The order of the low levels of H₅³⁺ (flat bow tie, R = 2 bohr)

Two electrons move in the continuum around fixed nuclei: the equilateral triangles H(1)–H(2)–H(3) and H(1)–H(4)–H(5), of side R, point in opposite directions from H(1), in one plane, with H(2) on the same side as H(4), where R = 2. In atomic units Ĥ = h₁ + h₂ + 1/r₁₂, with h = −∇²/2 − 1/r_H(1) − 1/r_H(2) − 1/r_H(3) − 1/r_H(4) − 1/r_H(5). Energies omit the nuclear repulsion, 6·1/2 + 2·1/3.464 + 2·1/4 ≈ 4.077. The point group is D2h, with H(1) at (0, 0, 0) and H(2) at (−1.73, 1.00, 0) and the others placed by symmetry. Levels are numbered 1¹Ag, 2¹Ag, … in each sector. How much of their order can be proved?

Bounds are rounded outwards (lower ones down, upper ones up). Gaps come from the printed numbers.

The states of h below −0.605 are counted by the eigenvalues above 1 of its Birman–Schwinger kernel. Expanding that in 1425 Sturmians, with a bound on the rest, shows that eigenvalue number 28 is at most 0.982, so there are only 27: 7×ag + 5×b₃u + 4×b₂u + 2×b₁g + 4×b₁u + 2×b₂g + 2×b₃g + au. Gaussian orbitals |i⟩ approximate those, and b₂u + ag + b₃u + b₂g more allow for correlation. Bounds on their residuals prove h ≥ Σ eᵢ|i⟩⟨i| − 0.605(1 − P), where P projects on all 31. These are the main ones used below, with their radius about the centre of charge, their mean inverse distance from each kind of centre (which shows where they sit) and their e:

orbital | √⟨r²⟩ | ⟨1/r_H(1)⟩ | ⟨1/r_H(2)⟩ | e
1ag | 1.50 | 1.04 | 0.54 | −2.5207
1b₃u | 2.11 | 0.56 | 0.60 | −2.1075
1b₂u | 2.20 | 0.54 | 0.53 | −1.7721
2ag | 2.32 | 0.80 | 0.53 | −1.6362
1b₁g | 2.5 | 0.46 | 0.58 | −1.5523
1b₁u | 2.3 | 0.55 | 0.40 | −1.4895
3ag | 3.0 | 0.43 | 0.36 | −1.1871
1b₂g | 3.0 | 0.40 | 0.38 | −1.1462
2b₃u | 3.7 | 0.38 | 0.34 | −1.0405

Without repulsion a configuration has its bare energy, the sum of its e. A state with an electron outside P is only known to lie above −2.5207 − 0.605 = −3.1257, a ceiling on every bound from these orbitals. Bazley's projection restores part of the repulsion: by Cauchy–Schwarz, 1/r₁₂ is at least the operator that is (Q r₁₂ Q)⁻¹ on a set Q of configurations and 0 elsewhere, so that replacement lowers every level. Here Q holds all 961 products, and the true Ĥ in the same space gives upper bounds (41 s). Each gap is relative to the level's distance below the one-electron ion at −2.519.

level | leading configuration (uncertified) | its bare energy | lower | upper | gap
1¹Ag | (1ag)² 91% | −2.5207 − 2.5207 = −5.0414 | −4.475 | −4.448 | 1.4%
1³B₃u | 1ag 1b₃u 98% | −2.5207 − 2.1075 = −4.6282 | −4.253 | −4.244 | 0.52%
1¹B₃u | 1ag 1b₃u 94% | −2.5207 − 2.1075 = −4.6282 | −4.062 | −4.025 | 2.5%
1³B₂u | 1ag 1b₂u 97% | −2.5207 − 1.7721 = −4.2928 | −3.903 | −3.889 | 1.0%
1¹B₂u | 1ag 1b₂u 91% | −2.5207 − 1.7721 = −4.2928 | −3.814 | −3.781 | 2.6%
2¹Ag | (1b₃u)² 73% | −2.1075 − 2.1075 = −4.2150 | −3.801 | −3.771 | 2.4%
1³Ag | 1ag 2ag 97% | −2.5207 − 1.6362 = −4.1569 | −3.755 | −3.734 | 1.7%
1¹B₁g | 1ag 1b₁g 74% | −2.5207 − 1.5523 = −4.0730 | −3.709 | −3.693 | 1.4%
1³B₁g | 1ag 1b₁g 94% | −2.5207 − 1.5523 = −4.0730 | −3.694 | −3.674 | 1.7%
1³B₁u | 1ag 1b₁u 96% | −2.5207 − 1.4895 = −4.0102 | −3.621 | −3.604 | 1.6%
3¹Ag | 1ag 2ag 69% | −2.5207 − 1.6362 = −4.1569 | −3.581 | −3.512 | 6.9%
1¹B₁u | 1ag 1b₁u 90% | −2.5207 − 1.4895 = −4.0102 | −3.560 | −3.528 | 3.2%
2³B₁g | 1b₃u 1b₂u 93% | −2.1075 − 1.7721 = −3.8796 | −3.504 | −3.487 | 1.8%
2³B₃u | 1b₃u 2ag 96% | −2.1075 − 1.6362 = −3.7437 | −3.395 | −3.376 | 2.2%
2¹B₁g | 1b₃u 1b₂u 65% | −2.1075 − 1.7721 = −3.8796 | −3.388 | −3.332 | 6.9%
2³Ag | 1ag 3ag 95% | −2.5207 − 1.1871 = −3.7078 | −3.378 | −3.365 | 1.5%
4¹Ag | 1ag 3ag 87% | −2.5207 − 1.1871 = −3.7078 | −3.359 | −3.337 | 2.7%
1¹B₂g | 1ag 1b₂g 73% | −2.5207 − 1.1462 = −3.6669 | −3.352 | −3.343 | 1.1%
1³B₂g | 1ag 1b₂g 87% | −2.5207 − 1.1462 = −3.6669 | −3.337 | −3.326 | 1.4%
2³B₂u | 1b₃u 1b₁g 90% | −2.1075 − 1.5523 = −3.6598 | −3.330 | −3.313 | 2.1%
2¹B₃u | 1ag 2b₃u 47% | −2.5207 − 1.0405 = −3.5612 | −3.301 | −3.269 | 4.3%
3³B₃u | 1ag 2b₃u 93% | −2.5207 − 1.0405 = −3.5612 | −3.274 | −3.263 | 1.5%

The same calculation puts every other level at −3.250 or above, so exactly 11·1 + 11·3 = 44 states lie lower, counting each level's spin and spatial degeneracy. The proved order is 1¹Ag < 1³B₃u < 1¹B₃u < 1³B₂u < {1¹B₂u, 2¹Ag} < 1³Ag < {1¹B₁g, 1³B₁g} < 1³B₁u < {3¹Ag, 1¹B₁u} < 2³B₁g < {2³B₃u, 2¹B₁g, 2³Ag, 4¹Ag, 1¹B₂g, 1³B₂g, 2³B₂u} < {2¹B₃u, 3³B₃u}, with chains of overlapping enclosures in braces. Within braces, 2³B₃u and 2³Ag lie below 4¹Ag and 1¹B₂g; 2¹B₁g and 4¹Ag lie below 2³B₂u; 1¹B₂g lies below 1³B₂g and 2³B₂u. Repulsion puts 1³B₁u below 3¹Ag, although 1ag 1b₁u starts 0.1467 above 1ag 2ag.

Separate Temple–Lehmann bounds with correlated Gaussians narrow 1¹Ag to [−4.4526408, −4.4525865], 1³B₃u to [−4.2448084, −4.2447757], 1¹B₃u to [−4.0332112, −4.0331404], 1³B₁g to [−3.67821, −3.67763] and 2³B₁g to [−3.49063, −3.48978]. That sharpens the order to 1¹Ag < 1³B₃u < 1¹B₃u < 1³B₂u < {1¹B₂u, 2¹Ag} < 1³Ag < 1¹B₁g < 1³B₁g < 1³B₁u < {3¹Ag, 1¹B₁u} < 2³B₁g < {2³B₃u, 2¹B₁g, 2³Ag, 4¹Ag, 1¹B₂g, 1³B₂g, 2³B₂u} < {2¹B₃u, 3³B₃u}. Within braces, 2³B₃u and 2³Ag lie below 4¹Ag and 1¹B₂g; 2¹B₁g and 4¹Ag lie below 2³B₂u; 1¹B₂g lies below 1³B₂g and 2³B₂u.

Where one configuration makes up at least half of both a triplet and a singlet of the same symmetry, the best of these enclosures test Hund's rule. The means are those of the pure configuration in each spin:

configuration | levels | ⟨r₁₂⟩ | ⟨1/r₁₂⟩ | singlet − triplet | lower level
1ag 1b₃u | 1³B₃u, 1¹B₃u | 2.86, 1.93 | 0.400, 0.665 | [0.2115645, 0.2116680] | triplet
1ag 1b₂u | 1³B₂u, 1¹B₂u | 2.72, 2.22 | 0.423, 0.583 | [0.075, 0.122] | triplet
1ag 2ag | 1³Ag, 3¹Ag | 2.62, 2.40 | 0.436, 0.650 | [0.153, 0.243] | triplet
1ag 1b₁g | 1³B₁g, 1¹B₁g | 2.73, 2.65 | 0.417, 0.499 | [−0.03137, −0.01479] | singlet
1ag 1b₁u | 1³B₁u, 1¹B₁u | 2.71, 2.36 | 0.427, 0.544 | [0.044, 0.093] | triplet
1b₃u 1b₂u | 2³B₁g, 2¹B₁g | 2.89, 2.75 | 0.396, 0.523 | [0.10178, 0.15863] | triplet
1ag 3ag | 2³Ag, 4¹Ag | 3.18, 3.13 | 0.362, 0.410 | [0.006, 0.041] | triplet
1ag 1b₂g | 1³B₂g, 1¹B₂g | 3.12, 3.08 | 0.372, 0.406 | [−0.026, −0.006] | singlet